Casimir bounds for spins 5/2 on an elongated triangular pyramid

All 7 sites have spin s = 5/2. H = Σ J Sᵢ·Sⱼ over 12 bonds:
J = 1 on 1–2, 1–3, 2–3, 4–5, 4–6, 5–6
J = −1 on 1–4, 1–7, 2–5, 2–7, 3–6, 3–7
Bound E₀, the lowest of its 279,936 energies, by splitting H into solvable pieces.

Bounds are rounded outwards (lower ones down, upper ones up). Gaps, the slack and its shares come from the printed numbers.

If H is a sum of pieces, E₀ is at least the sum of their lowest eigenvalues. S(A) sums the spins on the sites A, so S(A)² = Σ s(s+1) + 2Σ Sᵢ·Sⱼ. Two such spins of sizes a and b, coupled to c (written a ⊗ b → c), have S(A)·S(B) = [c(c+1) − a(a+1) − b(b+1)]/2. Images are under the 6 symmetries generated by (2 3)(5 6) and (1 2)(4 5).

Minimizing each bond, E₀ ≥ −6×(5/2)×(5/2 + 1) − 6×(5/2)×(5/2) = −90. That would need S₁·S(2,3) = −2×8.75 = −17.5, below its minimum −15.

A star is a site with some of its neighbours. A linear program shares the couplings among stars:
  0.5 S₁·S(2,3) ≥ −0.5×(5/2)×(5 + 1) = −7.5; likewise S₂·S(1,3) and S₃·S(1,2)
  0.5 S₄·S(5,6) ≥ −0.5×(5/2)×(5 + 1) = −7.5; likewise S₅·S(4,6) and S₆·S(4,5)
  −S₁·S₄ ≥ −(5/2)×(5/2) = −6.25; likewise S₂·S₅ and S₃·S₆
  −S₁·S₇ ≥ −(5/2)×(5/2) = −6.25; likewise S₂·S₇ and S₃·S₇
Pairs in several pieces get their full J: 2×0.5 = 1 on 1–2, 4–5 (and pairs equivalent by symmetry). So E₀ ≥ −3×7.5 − 3×7.5 − 3×6.25 − 3×6.25 = −82.5. No weights do better: ⟨Sᵢ·Sⱼ⟩ = −7.5 on 1–2, 1–3, 2–3, 4–5, 4–6, 5–6; 6.25 on 1–4, 1–7, 2–5, 2–7, 3–6, 3–7 obeys all such inequalities at this energy. But it makes S(1,2,3)² = 26.25 + 2×(−3×7.5) = −18.75, below its minimum 0.75.

Adding triangles and tetrahedra:
  0.5 S(1,2,3)² ≥ 0.5×(1/2)×(3/2) = 0.375
  0.5 S(4,5,6)² ≥ 0.5×(1/2)×(3/2) = 0.375
  −S₁·S₄ ≥ −(5/2)×(5/2) = −6.25; likewise S₂·S₅ and S₃·S₆
  −S₁·S₇ ≥ −(5/2)×(5/2) = −6.25; likewise S₂·S₇ and S₃·S₇
Subtract the squares' s(s+1) terms, 3×8.75 = 26.25. So E₀ ≥ 0.375 + 0.375 − 3×6.25 − 3×6.25 − 26.25 = −63. Bicliques such as S(1,2)·S(3,7) gain nothing.

S(A)², S(B)² and S(A)·S(B) commute, so mixed pieces are solvable too, bonded or not:
  −S₇·S(1,2,3) + 0.5 S(1,2,3)² is least at 5/2 ⊗ 5/2 → 5: −6.25 + 0.5×8.75 = −1.875
  0.5 S(4,5,6)² ≥ 0.5×(1/2)×(3/2) = 0.375
  −S₁·S₄ ≥ −(5/2)×(5/2) = −6.25; likewise S₂·S₅ and S₃·S₆
Subtract the squares' s(s+1) terms, 3×8.75 = 26.25. So E₀ ≥ −1.875 + 0.375 − 3×6.25 − 26.25 = −46.5.

Any state's mean energy bounds E₀ from above. A collinear state with 2, 5 down frustrates 1–3, 2–7, 4–6 and gives −9×6.25 + 3×6.25 = −37.5. In a coupled state Sᵢ acts as gᵢS(A) (projection theorem), with g = 1 at first. Joining A to B adds the energy K times the product S(A)·S(B), where K = Σ J gᵢgⱼ over the bonds between them:
  Align S(1,4) to 5: g = 1/2, inner bonds −1×6.25 = −6.25.
  Align S(2,5) to 5: g = 1/2, inner bonds −1×6.25 = −6.25.
  Align S(3,6) to 5: g = 1/2, inner bonds −1×6.25 = −6.25.
  S(2,5) with S(3,6), 5 ⊗ 5 → 7: product (56 − 30 − 30)/2 = −2, K = 2×1×(1/2)×(1/2) = 0.5, energy −1; g scales by 1/2 and 1/2.
  S(1,4) with S(2,3,5,6), 5 ⊗ 7 → 2: product (6 − 30 − 56)/2 = −40, K = 4×1×(1/4)×(1/2) = 0.5, energy −20; g scales by (30 − 40)/6 = −5/3 and 8/3.
  S(1…6) with S₇, 2 ⊗ 5/2 → 9/2: product (24.75 − 6 − 8.75)/2 = 5, K = −1×(−5/6) − 2×1×(2/3) = −0.5, energy −2.5.
So E₀ ≤ −3×6.25 − 1 − 20 − 2.5 = −42.25, with S = 9/2.

method | certified E₀ | relative gap to −43.887
12 bonds | ≥ −90.000 | 105%
+ 49 stars | ≥ −82.500 | 88%
+ 6 triangles and tetrahedra | ≥ −63.000 | 44%
+ 6 bicliques | ≥ −63.000 | 44%
5 pieces as above | ≥ −46.500 | 6.0%
SDP, ⟨O†O⟩ ≥ 0 for O linear in the spins (6 moments, <0.1 s) | ≥ −55.986 | 28%
SDP, O quadratic (56 moments, <0.1 s) | ≥ −44.399 | 1.2%
collinear | ≤ −37.500 | 15%
coupled | ≤ −42.250 | 3.7%
matrix-product state (80 multiplets kept, S = 9/2, 2 s) | ≤ −43.887 | 0

Uncertified ⟨Sᵢ·Sⱼ⟩, averaged over images, in the matrix-product state (coupled state in brackets): −3.35 (−3.50) on 1–2, 5.97 (6.25) on 1–4, 1.44 (0.83) on 1–7, −3.87 (−3.50) on 4–5. The last split's slack, −43.887 + 46.5 = 2.613, divides among its pieces by how far their means in that state (from unrounded correlations) exceed their minima:
piece | mean | minimum | share with images
0.5 S(4,5,6)² | 1.5 | 0.375 | 43%
−S₁·S₄ | −5.968 | −6.25 | 32%
−S₇·S(1,2,3) + 0.5 S(1,2,3)² | −1.24 | −1.875 | 24%
Rounding makes the shares total 99%.